Exactly solvable pieces for the spin-1/2 Heisenberg model on the stacked kagome lattice, J = (1, 1)

Spins 1/2 sit on the infinite stacked kagome lattice (identical layers directly above each other). Its 3D cell has three sites (A1 to A3), and A2(0,1,0) is A2 shifted by (0,1,0) cells. Each cell's nine bonds form two symmetry classes:
class 1, J₁ = 1: A1–A2, A1–A2(0,1,0), A1–A3, A1–A3(−1,1,0), A2–A3, A2–A3(−1,0,0) (in a layer, making sheets)
class 2, J₂ = 1: A1–A1(0,0,1), A2–A2(0,0,1), A3–A3(0,0,1) (between layers, making chains)
H = Σ J Sᵢ·Sⱼ counts each bond once, with ħ = 1. Bound the ground-state energy per site, e.

Decimal bounds are rounded outwards (lower ones down, upper ones up). Gaps and percentages come from the printed numbers.

Let cₖ be the mean of ⟨S·S⟩ over class k. The classes have 2 and 1 bonds per site, so e = 2c₁ + c₂. An operator inequality on a small piece, averaged over its symmetry copies, constrains c₁ and c₂ in any state. Minimizing e under such constraints gives a lower bound. A piece's sites are numbered as listed, and a sum of spins shares its letter with its quantum number.

Single bonds allow −3/4 ≤ c₁, c₂ ≤ 1/4, so e ≥ −9/4, with the optimum c = (−3/4, −3/4).

Stars.
(a) On the six-arm star {A1, A2, A3, A1(0,0,1), A1(0,0,−1), A2(0,1,0), A3(−1,1,0)}, K = S₂+…+S₇ and T = S₁+K give S₁·K = (1/2)T(T+1) − (1/2)K(K+1) − 3/8, with minimum −2 at (K, T) = (3, 5/2) (next −3/2 at (2, 3/2), then −1 at (1, 1/2)). Its bonds 1–2, 1–3, 1–6, 1–7 (class 1) and 1–4, 1–5 (class 2) give 4c₁ + 2c₂ ≥ −2, which the last optimum's −9/2 violates.
By (a), e = (1/2)(4c₁ + 2c₂) ≥ −1, now at c = (−1/4, −1/2).

Simplices.
(b) On the triangle {A1, A2, A3}, T = S₁+S₂+S₃ gives S₁·S₂ + S₁·S₃ + S₂·S₃ = (1/2)T(T+1) − 9/8, with minimum −3/4 at T = 1/2 (next 3/4 at 3/2). Its three bonds of class 1 give 3c₁ ≥ −3/4, which the last optimum's −3/4 just meets.
They gain nothing, as c = (−1/4, −1/2) still satisfies the one inequality kept for these pieces.

Complete multipartite pieces.
(c) On the square {A1, A2(0,0,1), A2, A1(0,0,1)} (opposite corners first), K = S₁+S₂, L = S₃+S₄ and T = K+L give K·L = (1/2)T(T+1) − (1/2)L(L+1) − (1/2)K(K+1), with minimum −2 at (K, L, T) = (1, 1, 0) (next −1 at (1, 1, 1)). Its bonds 1–3, 2–4 (class 1) and 1–4, 2–3 (class 2) give 2c₁ + 2c₂ ≥ −2, which the last optimum's −3/2 satisfies.
They gain nothing, as c = (−1/4, −1/2) still satisfies the one inequality kept for these pieces.

Pieces with weighted inner bonds.
(d) On the 5-site piece {A1, A1(0,0,1), A1(0,0,−1), A2, A3}, K = S₄+S₅, L = S₂+S₃+K and T = S₁+L give 2S₁·L + S₄·S₅ = T(T+1) − L(L+1) + (1/2)K(K+1) − 3/2, with minimum −11/4 at (K, L, T) = (0, 1, 1/2) and (1, 2, 3/2) (next −7/4 at (1, 1, 1/2)). Its bonds 1–4, 1–5, 4–5 (class 1) and 1–2, 1–3 (class 2), counted with their weights, give 5c₁ + 4c₂ ≥ −11/4, which the last optimum's −13/4 violates.
(e) On the 7-site piece {A1, A1(0,0,1), A1(0,0,−1), A2, A3, A2(0,1,0), A3(−1,1,0)}, K = S₄+S₅, L = S₆+S₇, M = S₂+S₃+K+L and T = S₁+M give 2S₁·M + S₆·S₇ + S₄·S₅ = T(T+1) − M(M+1) + (1/2)L(L+1) + (1/2)K(K+1) − 9/4, with minimum −7/2 at (K, L, M, T) = (0, 0, 1, 1/2), (0, 1, 2, 3/2) and (1, 1, 3, 5/2) (next −5/2 at (0, 1, 1, 1/2) and (1, 1, 2, 3/2)), up to swapping like groups of sites. Its bonds 1–4, 1–5, 1–6, 1–7, 4–5, 6–7 (class 1) and 1–2, 1–3 (class 2), counted with their weights, give 10c₁ + 4c₂ ≥ −7/2, which the last optimum's −9/2 violates.
By (d) and (e), e = (1/10)(5c₁ + 4c₂) + (3/20)(10c₁ + 4c₂) ≥ −11/40 − 21/40 = −4/5, now at c = (−3/20, −1/2).

Trial states give upper bounds.
Point the spins in a plane, with A1 at 0°, A2 at 120°, A3 at 240°, and turn them by 0°, 0° and 180° per cell along the three axes. Then c₁ = (1/4)cos 120° and c₂ = (1/4)cos 180°, so e ≤ −1/2 = −0.5.
Put A3 down and A1 and A2 up, reversing with each step along the third axis. Then 4 of 6 and 3 of 3 bonds are antiparallel, so c = (−1/12, −1/4) and e ≤ −5/12 < −0.4166.
On each antiparallel bond, with i up and j down, now apply exp(−2iθ SˣᵢSʸⱼ), and write s = sin θ, u = cos θ. These gates commute, and a partner of spin S shortens a site's mean spin by u^(2S). Summing 2S over a site's partners gives m = 4 (A1, A2) and 6 (A3). With g = uᵐ⁻¹, a gated bond's ⟨S·S⟩ is multiplied by gᵢgⱼ + s(gᵢ + gⱼ), and any other's by u^(2S) for each partner that its ends don't share:
  c₁ = (1/12)u⁶ − (1/6)u⁸ − (1/6)su³ − (1/6)su⁵
  c₂ = −(1/6)u⁶ − (1/12)u¹⁰ − (1/3)su³ − (1/6)su⁵
At s = 0.26, c ≈ (−0.1338, −0.3082) and e ≤ −0.5758.
Or isolate the bond {A1, A1(0,0,1)} and the square {A2, A3(0,0,1), A3, A2(0,0,1)}, repeated by (1,0,0), (0,1,0) and (0,0,2). Rotation-averaged ground states make all other bonds vanish. On {A2, A3(0,0,1), A3, A2(0,0,1)}, the levels are those of (c). So e ≤ (−3/4 − 2)/6 = −11/24 < −0.4583.

Each row keeps the pieces above it, except in the last column. Gaps run from the exact fractions above to the −0.5758 of the gated state, relative to its magnitude.
pieces added | inequalities kept for these pieces (the strongest for each left side) | e ≥ | gap | e ≥ from these and single bonds
single bonds | 4 | −2.2500 | 291% | −2.2500
stars | 6 | −1.0000 | 74% | −1.0000
simplices | 1 | −1.0000 | 74% | −1.2500
complete multipartite pieces | 1 | −1.0000 | 74% | −1.7500
pieces with weighted inner bonds | 8 | −0.8000 | 39% | −0.8000
The last column also rests on:
  for simplices, e = c₂ + (2/3)(3c₁) ≥ −3/4 − 1/2 = −5/4
  for complete multipartite pieces, e = c₁ + (1/2)(2c₁ + 2c₂) ≥ −3/4 − 1 = −7/4
Of the inequalities kept in all rows together, eleven aren't printed above, as no bound in the table needs them.

So −0.8000 ≤ e ≤ −0.5758. The gated state leaves slack 0.8482 in (d) and 0.9292 in (e). Multiplied by 1/10 and 3/20, that is 38% and 62% of the gap of 0.2242. With e ≤ −0.5758, the inequalities above force −0.250 ≤ c₁ ≤ 0.088; c₂ ≤ −0.075.

Varying J₂ alone also uses:
  2c₂ ≥ −1, from equal weights on the two-arm star {A1, A1(0,0,1), A1(0,0,−1)}
The bound is then a broken line:
J₂ | optimal c | e ≥
0 to 4/5 | (−1/4, −1/4) | −1/2 − (1/4)J₂
4/5 to 2 | (−3/20, −1/2) | −3/10 − (1/2)J₂